The 1sσ level of NaH¹¹⁺ at R = 0.15 bohr

An electron in ℝ³ has H = −½Δ − 11/r_A − 1/r_B in atomic units, with A and B fixed 0.15 apart. In ξ = (r_A+r_B)/0.15 and η = (r_B−r_A)/0.15, 1sσ has axial angular momentum m = 0, no node in ξ and no node in η. We enclose the 1sσ eigenvalue E.

Bounds are rounded outwards (lower ones down, upper ones up). Gaps and percentages come from the printed numbers, unless stated otherwise.

At R = 0 the level is the 1s state of charge 12, at −72. At large R, 1sσ becomes A's n = 1 parabolic state with n₁ = 0, n₂ = 0, at −121/2. The multipole series −121/2 − 1/R estimates −67.17, without proof.

With E = −(800/9)p², 2r_Ar_B(H−E) splits into
X = −∂(ξ²−1)∂ + p²(ξ²−1) − 1.8ξ on ξ > 1 and Y = −∂(1−η²)∂ + p²(1−η²) − 1.5η on |η| < 1.
Let α be X's lowest eigenvalue, and β Y's lowest. Both grow with p, and they cancel at the p of 1sσ. So any p and λ with α ≥ λ ≥ −β prove E ≥ −(800/9)p², and the reverse inequalities prove the reverse.

For a lower bound take p = 0.87 and λ = −0.1, and put ν = 1.8/2p = 30/29 and x = 1.74(ξ−1). Expand in Laguerre functions, f = e^(−x/2) Σ cₖLₖ(x). X is the diagonal 3.48(k+1/2) − ν(ν−1) − 1.8, plus D†D with D = x d/dx + x/2 − 1/29. D†D is a sum of squares that link neighbouring k. Dropping the squares that reach k ≥ 2 can only lower X + 0.1. It leaves a diagonal tail ≥ 6.96 and this form, exact in the proof and rounded here:
0.004328c₀² + 3.484c₁² + (0.03448c₀ + c₁)².
Gaussian elimination, here and below on the exact form, gives the pivots 0.00552 (c₀), 4.27 (c₁). Each negative one counts an eigenvalue under λ, and with no negative pivot, α ≥ −0.1.

On series Σ (2l+1)uₗPₗ(η) of Legendre polynomials, Y − 0.1 has the form Σ [(2l+1)(l²+l−1.6)uₗ² + 1.5(l+1)(uₗ−uₗ₊₁)² + 0.7569(l+1)(l+2)(uₗ−uₗ₊₂)²/(2l+3)]. Dropping the squares that reach l ≥ 4 leaves a tail ≥ 18.4 and this symmetric 4×4 band matrix:
l | diagonal | to l+1 | to l+2 | pivot
0 | 0.4046 | −1.5 | −0.5046 | 0.405
1 | 6.608 | −3 | −0.9083 | 1.05
2 | 30.00 | −4.5 | – | 6.72
3 | 78.21 | – | – | 66.1
With no negative pivot, β ≥ 0.1 and E ≥ −(800/9)(0.87)² ≥ −67.28.

For an upper bound keep every square, but set the coefficients with k ≥ 2 or l ≥ 4 to zero, which can only raise α and β. At p = 0.865, λ = −0.11 and ν = 180/173, X + 0.11 gives
−0.002100c₀² + 3.458c₁² + (0.04046c₀ + c₁)² + (−0.9595c₁)²,
which is about −0.00046 at (c₀, c₁) = (1, 0), so α < −0.11. Y − 0.11 gives Σ [(2l+1)(l²+l−1.61)uₗ² + 1.5(l+1)(uₗ−uₗ₊₁)² + 0.748225(l+1)(l+2)(uₗ−uₗ₊₂)²/(2l+3)], which is about −0.31 at (u₀, u₁, u₂, u₃) = (24, 6, 1, 0). So β < 0.11 and E < −66.50.

Keeping N Laguerre and L Legendre terms, and tuning p, gives these bounds on E. The spreads are the distances between the two bounds on α, and on β, at the true p.
N | L | α spread | β spread | lower | upper | gap/(−E) | time
0 | 0 | – | – | −208 | none | – | 7 ms
2 | 2 | 6×10⁻⁵ | 0.7 | −103 | −65 | 57% | 7 ms
2 | 4 | 6×10⁻⁵ | 0.002 | −66.692 | −66.615 | 0.12% | 7 ms
2 | 6 | 6×10⁻⁵ | 4×10⁻⁷ | −66.6194 | −66.6170 | 0.0036% | 7 ms
3 | 6 | 5×10⁻⁶ | 4×10⁻⁷ | −66.61782 | −66.61760 | 0.00033% | 7 ms
4 | 6 | 7×10⁻⁷ | 4×10⁻⁷ | −66.617698 | −66.617659 | 5.9×10⁻⁵% | 6 ms
5 | 8 | 1×10⁻⁷ | 1×10⁻¹¹ | −66.6176703 | −66.6176658 | 6.8×10⁻⁶% | 8 ms
The first row, with no squares, solves 2p + 0.9/p − 0.81/p² = 3.3. With long cuts but one whole group of squares omitted, the bound is −115 without 1.5(1−η) (73% too low), −91.2 without p²(1−η²) (37% too low) and −66.663 without D†D (0.068% too low). The estimate −67.17 was 0.83% too low.

Uncertified, the eigenfunctions of X and Y for 1sσ have ⟨ξ⟩ = 1.587, ⟨ξ²⟩ = 2.860, ⟨η⟩ = 0.450 and ⟨η²⟩ = 0.423. So ⟨1/r_A⟩ = (40/3)(1.587 + 0.450)/(2.860 − 0.423) = 11.1, ⟨1/r_B⟩ = (40/3)(1.587 − 0.450)/(2.860 − 0.423) = 6.22. Their unrounded values give ⟨−½Δ⟩ = 62.2 and, by the virial theorem, dE/dR = 30.

Changing the number of η nodes from 0, cuts that reach a gap of 0.01% before rounding give:
level | ξ, η nodes | p | N | L | E
1sσ | 0, 0 | 0.87 | 2 | 5 | [−66.621, −66.617]
2pσ | 0, 1 | 0.46 | 2 | 5 | [−18.443, −18.441]
3dσ | 0, 2 | 0.30 | 3 | 5 | [−8.0271, −8.0264]
4fσ | 0, 3 | 0.23 | 4 | 6 | [−4.5037, −4.5035]
5gσ | 0, 4 | 0.18 | 5 | 7 | [−2.8809, −2.8808]